Two proposed lower bounds for masses 9, 1 and 4 and charges −1, −1 and 2

In the 3D continuum (ħ = 1), three particles with masses 9, 1 and 4 and charges −1, −1 and 2 have
H = p₁²/18 + p₂²/2 + p₃²/8 + 1/r₁₂ − 2/r₁₃ − 2/r₂₃.
E is the bottom of the spectrum at zero total momentum.
Test these claims.
(a) Particle 1 has at least −72/13, and screens particle 2's attraction from 2 to 1, so E ≥ −72/13 − 0.8·1²/2.
(b) With reduced masses the bare state is exp(−72r₁₃/13 − 1.6r₂₃), where ⟨r₁₂⟩ ≤ 0.9861. Bazley's projection gives E ≥ −464/65 + min(1/0.9861, 1.2).

Final and intermediate bounds are rounded outwards (lower ones down, upper ones up) unless marked otherwise, with their coefficients rounded in the safe direction and the masses around a fixed centre up. The gap comes from the printed bounds.

1. A trial state. Any state's mean energy bounds E from above. Put r₁₂ = x + y, r₁₃ = x + z, r₂₃ = y + z, with volume r₁₂r₁₃r₂₃ dx dy dz. For the weight exp(−αx − βy − γz), let Π = αβγ. In units of 1/Π³, the overlap (the integral of 1) is 2(α + β + γ)(αβ + αγ + βγ) − 4Π, and the integral of 1/r₁₂ is 2α²β² + (α + β + γ)Π. By parts, ψ = e^(−F) has ⟨p²⟩ = ⟨∇²F⟩/2. Take ψ = exp(−r₁₂/2 − 6r₁₃ − r₂₃/2).
ψ² has (α, β, γ) = (13, 2, 13), Π = 338 and overlap 2·28·221 − 4·338 = 11024. 1/r₁₂ gives 2·26² + 9464 = 10816, 1/r₁₃ gives 2·169² + 9464 = 66586 and 1/r₂₃ gives 2·26² + 9464 = 10816.
Then p₁² gives (1/2)·10816 + 6·66586 = 404924, p₂² gives (1/2)·10816 + (1/2)·10816 = 10816 and p₃² gives 6·66586 + (1/2)·10816 = 404924. The kinetic energy is (1/18)·404924 + (1/2)·10816 + (1/8)·404924 = 1413347/18 and the net attraction is −10816 + 2·66586 + 2·10816 = 143988.
Multiplying the exponents by λ gives ⟨H⟩ ≤ 7.1226λ² − 13.061λ. At λ ≈ 0.9169, E ≤ −13.061²/(4·7.1226) ≤ −5.987.

2. A bound that holds. Since p₃² = (p₁ + p₂)² = 5p₁²/8 − 5p₂²/3 + (8/3)((3/8)p₁ + p₂)², the kinetic energy is at least that of masses 3.75 and 12/7 around a fixed centre. Without 1/r₁₂ the ground state is exp(−15r₁₃/2 − 24r₂₃/7), at −15/2 − 24/7 = −153/14, and the next level is 18/7 higher. The bare ground state has ⟨r₁₂⟩ = 3/15 + 3/(48/7) − (3·(15/2)² + 7·(15/2)·(24/7) + 3·(24/7)²)/(2·(153/14)³) ≤ 0.4904, so by Cauchy–Schwarz 1/r₁₂ is at least 1/0.4904 times its projector. That lifts this one state and leaves the next level where it is.
E ≥ −153/14 + min(1/0.4904, 18/7) ≥ −8.890.

3. The claims.
(a) comes to −5.939 (rounded down), and is false: the trial state lies at least 0.048 below it. By Newton's theorem 1/r₂₃ is the most that a spherical cloud can repel, so this is an upper bound.
(b) comes to about −6.124, which the bounds here don't decide. The argument fails. That state isn't an eigenfunction without repulsion. The term (1/4)p₁·p₂ takes both signs, and a correlated state can make it negative.

Result: −8.890 ≤ E ≤ −5.987. The gap is 48.5% of the trial state's total binding, 5.987.